Josephson array at offset charge 1/3 on the honeycomb lattice: moment bootstrap

On the infinite honeycomb lattice, each site has a phase θ and an integer charge n = −i∂/∂θ. A site has 3 neighbours. With ν = n − 1/3 and θ_ij = θ_i − θ_j,
H = ½ Σ ν_i² − 0.05 Σ_⟨ij⟩ cos θ_ij.
Bound the ground-state energy per site, e.

Bounds and proved ranges are rounded outwards (lower ends down, upper ends up). Gaps come from the rounded bounds.

A first lower bound is an uncertainty relation. Let C + iS = 0.05 Σ_j exp i(θ − θ_j) around a site, so that C² + S² ≤ 0.0225. For A = ν − i(0.9)S, A†A ≥ 0 reads ν² ≥ 0.9C − 0.81S². A site's energy is at least ½ν² − ½C ≥ 0.405C² − 0.05C − 0.0091125, so e ≥ −0.011. Using instead ν² ≥ 1/9 and C ≤ 0.15 gives −7/360.

Trial states give the upper bounds 1/18 from mean-field theory, which has n = 0; 0.0546190 from a product of clusters of 4 sites. A pair gas starts from n = 0 everywhere, with energy 0.05555556. Exciting a bond to the normalized first-order correction to its two sites costs Δ = 1, with matrix element τ = 0.03535534. Let ψ be the square root of a distribution that excites disjoint bonds with weight y² each, y = 0.035. As ψ ≥ 0 and no off-diagonal element of H is positive, other hops can be dropped, and a bond that is excited with probability w adds at most w(Δ − 2τ/y). The monomer–dimer recursion gives w ≥ 0.001217549. With 3/2 bonds per site that adds at most −0.00186340, so e ≤ 0.0536922.

The bootstrap works with the moments of a large periodic lattice's ground state, which stays a ground state when averaged over the space group, complex conjugation and the global phase. Let 1 be a neighbour of site 0, with a prime for another such neighbour, and average over the choices. Products are Weyl-ordered. Then
e = ½⟨ν²⟩ − 0.075⟨cos(θ₀ − θ₁)⟩.
Minimizing this under constraints that the ground state obeys gives a lower bound. For any operators O, the matrix ⟨O†O′⟩ is positive (positivity), and ⟨[H, O]⟩ = 0 (stationarity). As no O can lower the energy, the matrix G(O, O′) = ½⟨O†[H, O′] + O′†[H, O]⟩ is positive too (stability). For example,
⟨[H, ν₀ exp i(θ₀ − θ₁)]⟩ = −0.025 − 0.05⟨cos(θ₁ − θ₁′)⟩ − ⟨ν₀ν₁ cos(θ₀ − θ₁)⟩ + ⟨ν₀² cos(θ₀ − θ₁)⟩ + 0.025⟨cos(2θ₀ − 2θ₁)⟩ + 0.05⟨cos(2θ₀ − θ₁ − θ₁′)⟩ = 0
G(exp(iθ), exp(iθ)) = 1/2 + ⟨ν⟩
G(exp(−iθ), exp(−iθ)) = 1/2 − ⟨ν⟩
G(exp i(θ₀ − θ₁), exp i(θ₀ − θ₁)) = 1

The first rung is positivity for the operators 1, ν₀, and ν_j and exp ±iθ_0j for the 3 neighbours j of site 0. Later rungs add stationarity and stability, which grow with the moments in use, and these groups of operators (not counting any that the first rung has):
phases (19 operators): exp iθ within three steps
far (51 operators): ν and exp iθ_ij on bonds with an end within two steps
two-step (18 operators): exp iθ_ik for two-step paths ijk that contain site 0
doubles (36 operators): exp 2iθ_ij on bonds with an end within one step, and exp ±i(θ_ji + θ_jk) for paths ijk that contain site 0
kicks (112 operators): exp iθ_i times 1, ν_i, ν_j or exp iθ_ij, and adjoints, on the same bonds
currents (36 operators): ν_i exp ±iθ_ij there
integers: ⟨O†N(N − 1)O′⟩ is positive for phase factors O, as N = n₀ or n₀ + n_j is a whole number
Each dual certificate is checked in interval arithmetic. Its residual is controlled by a priori bounds from ⟨ν²⟩ ≤ 0.27, which holds because e is at most the energy of n = 0.

Each row keeps the earlier constraints. Where there was a choice, the first column shows the gap that each candidate would leave, and the best was taken. Gaps to 0.0536922 are relative to the best trial state's gain over the state n = 0, which is 1/18 − 0.0536922 ≈ 0.0018634.
gap if added | added | moments | largest matrix | e ≥ | gap | seconds (other candidates excluded)
– | first rung | 10 | 11 | −0.0072309 | 3269% | 0.01
phases 3269%, far 3216%, two-step 3115%, doubles 3086%, kicks 2990%, currents 3002%, integers 392%, stationarity 3269%, stability 3269% | integers | 36 | 11 | 0.0463943 | 392% | 0.02
phases 332%, far 349%, two-step 154%, doubles 317%, kicks 14%, currents 22%, stationarity 348%, stability 392% | kicks | 196 | 56 | 0.0534361 | 14% | 0.2
phases 14%, far 14%, two-step 11%, doubles 14%, currents 12%, stationarity 11%, stability 14% | two-step | 360 | 56 | 0.0534922 | 11% | 0.3
phases 11%, far 11%, doubles 11%, currents 7.7%, stationarity 8.6%, stability 11% | currents | 417 | 65 | 0.0535478 | 7.7% | 0.4
phases 7.7%, far 7.3%, doubles 4.3%, stationarity 4.5%, stability 7.7% | doubles | 534 | 101 | 0.0536130 | 4.3% | 1
phases 4.3%, far 3.7%, stationarity 2.2%, stability 4.3% | stationarity | 534 | 101 | 0.0536519 | 2.2% | 1
phases 2.2%, far 2.1%, stability 2.2% | far | 909 | 152 | 0.0536536 | 2.1% | 3
phases 2.1%, stability 2.1% | phases | 933 | 152 | 0.0536536 | 2.1% | 4
– | stability | 1267 | 152 | 0.0536536 | 2.1% | 4
The last rung has 50 stationarity equations. Its gap is 2983% without integers, 6.5% without currents, 4.0% without two-step, 3.7% without stationarity, 3.5% without doubles, 3.1% without kicks, 2.2% without far and still 2.1% without phases or without stability.

Some optimal moments of the first and last rungs follow. They are uncertified, and quantities at an optimum use their unrounded values. Extremizing a moment on the last rung, with the energy held below the best trial state's, proves a range for it. A dash marks a first-rung moment that isn't in e, or a range that wasn't calculated.
moment | first rung | last rung | proved range
⟨ν⟩ | – | −0.3332 | −0.3335 to −0.3324
⟨ν²⟩ | 0.01349 | 0.11503 | 0.11473 to 0.11542
⟨cos(θ₀ − θ₁)⟩ | 0.1864 | 0.0515 | 0.0489 to 0.0536
⟨ν₀ν₁⟩ | – | 0.110 | –
⟨cos(2θ₀ − 2θ₁)⟩ | – | 0.0004 | –
The bounds leave open whether the mean charge ⟨n⟩ = ⟨ν⟩ + 1/3 is exactly 0. In all, 0.0536536 ≤ e ≤ 0.0536922. Fitted to the last rung's moments, the operator A ≈ ν₀ + 0.33 − 0.051i Σ_j sin θ_0j + 0.0015i Σ_j sin 2θ_0j has ⟨A†A⟩ = 0.000069 before rounding, against 0.12 for its first term alone, so its square is a nearly tight constraint.

With integers, kicks, two-step, currents and doubles added, at other Josephson couplings:
factor | e ≥ | trial state's e | ⟨ν⟩
1/4 | 0.0554382 | 0.0554385 | −0.33334 to −0.33332
1/2 | 0.0550839 | 0.0550878 | −0.33334 to −0.33323
2 | 0.0444 | 0.0483 | −0.34 to −0.10
4 | −0.013 | 0.013 | −0.33 to 0.18